Three lower bounds compared for a hindered plane rotor

(a) A plane rotor has H = −d²/dθ² + V with V = 2 cos θ + cos 2θ + (1/2) cos 3θ, on 2π-periodic functions and in units of its rotational constant. E₀ is its lowest energy among states odd in θ. Bound E₀ by a solvable potential, by a factorization and by Temple's inequality.
(b) As in (a), with V = 2 cos θ + 4 cos 2θ + (1/2) cos 3θ.

Bounds are rounded outwards (lower ones down, upper ones up), and energy variances are rounded up. Gaps, percentages and ratios of misses come from the rounded numbers as printed.

(a) Writing ψ = f(θ) sin θ turns H into −∇² + V on f, where ∇²f = f″ + 2f′ cot θ, with weight sin²θ, and V gains the constant 1. With c = cos θ ∈ [−1, 1] and the constant 1 included, V = 2c³ + 2c² + c/2.

Without V, level n is n(n + 2). Since
  V + 1/2 = 2c³ + 2c² + c/2 + 1/2 = (c + 1)(2c² + 1/2) ≥ 0
min–max gives E₀ ≥ −1/2.

For real W(θ), integrating ‖f′ + Wf‖² by parts gives H = A†A + U, with A = d/dθ + W and U = V + div W − W², where div W = W′ + 2W cot θ. As A†A ≥ 0, E₀ ≥ inf U, and a number lies under U if the difference can be written with no negative term. With W = a sin θ, U = 2c³ + (a² + 2)c² + (3a + 1/2)c − a², and inf U is largest near a = −0.158. For W = −(1/4) sin θ,
  div W = −3c/4 and W² = 1/16 − c²/16
  U = 2c³ + 33c²/16 − c/4 − 1/16
  U + 1/8 = 2c³ + 33c²/16 − c/4 + 1/16 = (c − 1/16)²(2c + 37/16) + (c/32 + 219/4096) ≥ 0
so E₀ ≥ −1/8 = −0.125.

Let E₁ be the next level in this sector. Without V, level n is n(n + 2). Since
  V + 1/2 = 2c³ + 2c² + c/2 + 1/2 = (c + 1)(2c² + 1/2) ≥ 0
min–max gives E₁ ≥ 3 − 1/2 = 5/2. If E₁ ≥ ρ, then (H − E₀)(H − ρ) ≥ 0, so a state of mean energy η < ρ and variance σ² gives Temple's bounds η − σ²/(ρ − η) ≤ E₀ ≤ η.

For f = 1 − c/3 − c²/6, Hf = −c⁵/3 − c⁴ + 5c³/4 + c²/2 − c/2 + 1/3. Averaging over the normalized measure, ⟨cⁿ⁺²⟩/⟨cⁿ⟩ = (n + 1)/(n + 4) and odd moments vanish, so ⟨c²⟩ = 1/4, ⟨c⁴⟩ = 1/8, ⟨c⁶⟩ = 5/64, ⟨c⁸⟩ = 7/128 and ⟨c¹⁰⟩ = 21/512. Then
  ‖f‖² = ⟨c⁴/36 + c³/9 − 2c²/9 − 2c/3 + 1⟩ = 1/288 − 1/18 + 1 = 91/96
  (f, Hf) = ⟨c⁷/18 + 5c⁶/18 − 5c⁵/24 − 3c⁴/2 + 7c³/6 + 11c²/18 − 11c/18 + 1/3⟩ = 25/1152 − 3/16 + 11/72 + 1/3 = 41/128
  ‖Hf‖² = ⟨c¹⁰/9 + 2c⁹/3 + c⁸/6 − 17c⁷/6 + 43c⁶/48 + 73c⁵/36 − 5c⁴/3 + c³/3 + 7c²/12 − c/3 + 1/9⟩ = 7/1536 + 7/768 + 215/3072 − 5/24 + 7/48 + 1/9 = 1219/9216
so η = (41/128)/(91/96) = 123/364 and σ² = (1219/9216)/(91/96) − (123/364)² < 0.0254. Thus E₀ ≥ 123/364 − 0.0254/(5/2 − 123/364) > 0.3261.

So 0.3261 ≤ E₀ ≤ 0.3380, a gap of 0.65% of the height above the bottom of the well (1.84). Numerically (uncertified) E₀ ≈ 0.33502. On the same scale the lower bounds −0.5000, −0.1250 and 0.3261 miss it by 45%, 25% and 0.48%, and the upper by 0.16%. Here Temple's inequality comes 0.46002/0.00892 ≈ 52 times closer than the factorization.

(b) With c = cos θ ∈ [−1, 1] and the constant 1 included, V = 2c³ + 8c² + c/2 − 3.

Without V, level n is n(n + 2). Since
  V + 49/16 = 2c³ + 8c² + c/2 + 1/16 = (c + 1/4)² + c²(2c + 7) ≥ 0
min–max gives E₀ ≥ −49/16.

With W = (kc² + bc + a) sin θ, U = k²c⁶ + 2bkc⁵ + (2ak + b² − k²)c⁴ + (2ab − 2bk + 5k + 2)c³ + (a² − 2ak − b² + 4b + 8)c² + (−2ab + 3a − 2k + 1/2)c − a² − b − 3, and inf U is largest near a = −0.185, b = −1.55 and k = −0.284. For W = (−5c²/16 − 3c/2 − 3/16) sin θ,
  div W = −25c³/16 − 6c² + c/16 + 3/2 and W² = −25c⁶/256 − 15c⁵/16 − 581c⁴/256 + 3c³/8 + 597c²/256 + 9c/16 + 9/256
  U = 25c⁶/256 + 15c⁵/16 + 581c⁴/256 + c³/16 − 85c²/256 − 393/256
  U + 25/16 = (c + 1/3)²[(25/256)(c² + 67c/15 − 4/3)² + (c + 1)(149/6912 − 25c/2304) + 467/18792] + (125/4176)(c − 14/45)² ≥ 0
so E₀ ≥ −25/16 > −1.563.

Without V, level n is n(n + 2). Since
  V + 49/16 = 2c³ + 8c² + c/2 + 1/16 = (c + 1/4)² + c²(2c + 7) ≥ 0
min–max gives E₁ ≥ 3 − 49/16 = −1/16 > −1/8.

For f = 1 − c/6 − 2c²/3, (H + 1)f = −4c⁵/3 − 17c⁴/3 + c³/3 + 47c²/12 + c/3 − 2/3. Averaging over the normalized measure, ⟨cⁿ⁺²⟩/⟨cⁿ⟩ = (n + 1)/(n + 4) and odd moments vanish, so ⟨c²⟩ = 1/4, ⟨c⁴⟩ = 1/8, ⟨c⁶⟩ = 5/64, ⟨c⁸⟩ = 7/128 and ⟨c¹⁰⟩ = 21/512. Then
  ‖f‖² = ⟨4c⁴/9 + 2c³/9 − 47c²/36 − c/3 + 1⟩ = 1/18 − 47/144 + 1 = 35/48
  (f, (H + 1)f) = ⟨8c⁷/9 + 4c⁶ − 11c⁵/18 − 25c⁴/3 − 13c³/24 + 155c²/36 + 4c/9 − 2/3⟩ = 5/16 − 25/24 + 155/144 − 2/3 = −23/72
  ‖(H + 1)f‖² = ⟨16c¹⁰/9 + 136c⁹/9 + 281c⁸/9 − 128c⁷/9 − 271c⁶/6 + 11c⁵/18 + 3329c⁴/144 + 13c³/6 − 46c²/9 − 4c/9 + 4/9⟩ = 7/96 + 1967/1152 − 1355/384 + 3329/1152 − 23/18 + 4/9 = 355/1152
so η = −1 + (−23/72)/(35/48) = −151/105 and σ² = (355/1152)/(35/48) − (46/105)² < 0.231. Thus E₀ ≥ −151/105 − 0.231/(−1/8 + 151/105) > −1.615.

So −1.563 ≤ E₀ ≤ −1.438, a gap of 4.9% of the height above the bottom of the well (2.56). Numerically (uncertified) E₀ ≈ −1.4480. On the same scale the lower bounds −3.063, −1.563 and −1.615 miss it by 63%, 4.5% and 6.5%, and the upper by 0.39%. Here the factorization comes 0.167/0.115 ≈ 1.5 times closer than Temple's inequality.